Cutting a C₂₃H₁₇ anion with four hexagons into fragments: lower bounds in the Hubbard model

The neutral parent is C₂₃H₁₇, with the SMILES [CH2]C(C=CC1=CC=CC=C1)=C1C=CC2=CC=CC3=CC=CC1=C32. Its 23 carbons, numbered in that order, have one π orbital each, and the 26 bonds are 1–2–…–10, 11–12–…–23, 2–11, 5–10, 11–22, 14–23 and 18–23. The Hamiltonian is H = −t Σ hᵢⱼ + U Σ nᵢ↑nᵢ↓, where hᵢⱼ = Σσ (c†ᵢσ cⱼσ + h.c.) hops along a bond. Here t = 1 and U = 8, so energies are in units of t.

We bound E₀, the lowest energy of this finite lattice model with 24 π electrons, using interacting pieces of at most six atoms.

Bounds are rounded outwards (lower ones down, upper ones up). Gaps and percentages come from the printed numbers.

From above, the best determinant found, which breaks spin symmetry with |n↑ − n↓| up to 0.96, gives 0.588 and a matrix-product state of bond dimension 300 gives E₀ ≤ −2.148, with a hopping energy of −17.2. For a lower bound, put xᵢ = nᵢ − 1 and qᵢ = xᵢ²/2. Since Σxᵢ = 1, the on-site terms equal 8Σqᵢ + 4, and any multiple μ(Σxᵢ − 1) can be subtracted. If H is cut into pieces, E₀ is at least the sum of their lowest eigenvalues, each taken over all electron numbers N and spins S (Anderson's bound).

Start with the bonds. Each term is shared equally among those of the 26 pieces that contain it. Here μ = 3.6, which leaves a constant of 7.6. Like pieces share a row.

piece | how many | N, S | energy ≥
−h₁₂ + 8q₁ + (8/3)q₂ − 3.6x₁ − 1.2x₂ | 1 | 2, 0 | −0.775
−h₂₃ + (8/3)q₂ + 4q₃ − 1.2x₂ − 1.8x₃ | 10 | 2, 0 | −0.953
−h₂,₁₁ + (8/3)(q₂ + q₁₁) − 1.2(x₂ + x₁₁) | 5 | 2, 0 | −1.071
−h₃₄ + 4(q₃ + q₄) − 1.8(x₃ + x₄) | 10 | 2, 0 | −0.829

So E₀ ≥ 7.6 − 0.775 − 10×0.953 − 5×1.071 − 10×0.829 = −16.350. The pieces' ground states disagree: ⟨q₂⟩ is 0.074 in {1, 2} but 0.111 in {2, 11} (the symmetry-averaged trial state has 0.069). Moving a little of a term to the piece where it contributes the higher energy raises the sum.

The next table tunes the shares, then adds a free-electron piece that spans the whole graph (its minimum is −Σ|one-electron levels|), and then lets overlapping pieces trade terms Sᵢ·Sⱼ, xᵢxⱼ and longer hops that cancel in the sum. Each entry has its own tuned μ. A piece that lies inside a larger one is dropped. A linking piece is a bond that those rings miss, with its neighbours if that makes at most six.

pieces | how many | atoms in each | equal | tuned | free piece | trades | gap/hopping energy | seconds
bonds | 26 | 2 | −16.29 | −16.23 | −14.00 | −14.00 | 69% | 5.6
stars (an atom and its neighbours) | 22 | 3–4 | −6.83 | −5.22 | −5.22 | −5.11 | 17% | 12
connected triples | 36 | 3 | −8.34 | −7.04 | −7.04 | −7.01 | 28% | 19
hexagons with linking pieces | 8 | 4–6 | −4.55 | −3.83 | −3.83 | −3.74 | 9.3% | 43
connected sets of four | 57 | 4 | −7.84 | −4.69 | −4.69 | −4.49 | 14% | 170
bonds with all their neighbours | 25 | 4–6 | −6.23 | −4.22 | −4.22 | −4.00 | 11% | 140

For the hexagons with linking pieces, the three steps remove 30%, 0% and 4% of the equal shares' gap.

Here is a whole certificate on the hexagons with linking pieces, with the shares from the column “tuned” rounded. Here μ = 2.45, which leaves a constant of 6.45. A piece's slack is its mean in the trial state less its bound.

piece | copies | N, S | energy ≥ | slack
−0.4h₁₂ − 0.5h₂₃ − 0.25(h₂,₁₁ + h₃₄) + 3.1q₁ + 2.95q₂ + 3.2q₃ + 0.85q₄ + 0.45q₁₁ − 0.9x₁ − 0.85x₂ − 0.8x₃ − 0.4x₄ − 0.15x₁₁ | 1 | 6, 0 | −0.554 | 0.089
−0.6h₁₂ − 0.45h₂₃ − 0.75h₂,₁₁ − 0.4h₁₁,₁₂ − 0.5h₁₁,₂₂ + 4.9(q₁ + q₂) + 1.6q₃ + 4.8q₁₁ + 1.3q₁₂ + 1.2q₂₂ − 1.55(x₁ + x₂) − 0.6x₃ − 1.2x₁₁ − 0.45x₁₂ − 0.4x₂₂ | 1 | 7, 1/2 | −1.041 | 0.244
−0.05h₂₃ − 0.15h₃₄ − 0.1h₄₅ + 0.15q₂ + 1.05q₃ + q₄ + 0.2q₅ − 0.05x₂ − 0.25(x₃ + x₄) − 0.1x₅ | 1 | 5, 1/2 | −0.131 | 0.039
−0.6h₃₄ − 0.9h₄₅ − 0.4(h₅₆ + h₅,₁₀) + 2.15q₃ + 6.15q₄ + 4.85q₅ + 1.25(q₆ + q₁₀) − 0.8x₃ − 1.8x₄ − 1.2x₅ − 0.4(x₆ + x₁₀) | 1 | 6, 0 | −0.940 | 0.208
−0.6(h₅₆ + h₅,₁₀) − (h₆₇ + h₇₈ + h₈₉ + h₉,₁₀) + 2.95q₅ + 6.75(q₆ + q₁₀) + 8(q₇ + q₈ + q₉) − 1.15x₅ − 2.05(x₆ + x₁₀) − 2.45(x₇ + x₈ + x₉) | 1 | 6, 0 | −1.850 | 0.089
−0.6h₁₁,₁₂ − 0.5(h₁₁,₂₂ + h₁₄,₂₃) − (h₁₂,₁₃ + h₁₃,₁₄) − 0.4h₂₂,₂₃ + 2.75q₁₁ + 6.7q₁₂ + 8q₁₃ + 4q₁₄ + 2.7q₂₂ + 2.45q₂₃ − 1.1x₁₁ − 2x₁₂ − 2.45x₁₃ − 1.2x₁₄ − 0.8x₂₂ − 0.7x₂₃ | 1 | 7, 1/2 | −1.691 | 0.353
−(h₁₄,₁₅ + h₁₅,₁₆ + h₁₆,₁₇ + h₁₇,₁₈) − 0.5h₁₄,₂₃ − 0.45h₁₈,₂₃ + 4q₁₄ + 8(q₁₅ + q₁₆ + q₁₇) + 3.95q₁₈ + 2.45q₂₃ − 1.25x₁₄ − 2.45(x₁₅ + x₁₆ + x₁₇) − 1.2x₁₈ − 0.75x₂₃ | 1 | 6, 0 | −2.016 | 0.351
−(h₁₈,₁₉ + h₁₉,₂₀ + h₂₀,₂₁ + h₂₁,₂₂) − 0.55h₁₈,₂₃ − 0.6h₂₂,₂₃ + 4.05q₁₈ + 8(q₁₉ + q₂₀ + q₂₁) + 4.1q₂₂ + 3.1q₂₃ − 1.25(x₁₈ + x₂₂) − 2.45(x₁₉ + x₂₀ + x₂₁) − x₂₃ | 1 | 6, 0 | −2.104 | 0.355

So E₀ ≥ 6.45 − 0.554 − 1.041 − 0.131 − 0.940 − 1.850 − 1.691 − 2.016 − 2.104 = −3.877. The slacks add up to 1.728, which is this certificate's gap up to rounding, and 21% of that lies in the piece on {18, 19, 20, 21, 22, 23}. The best entry in the table of all the cuts gives −3.74 ≤ E₀ ≤ −2.148.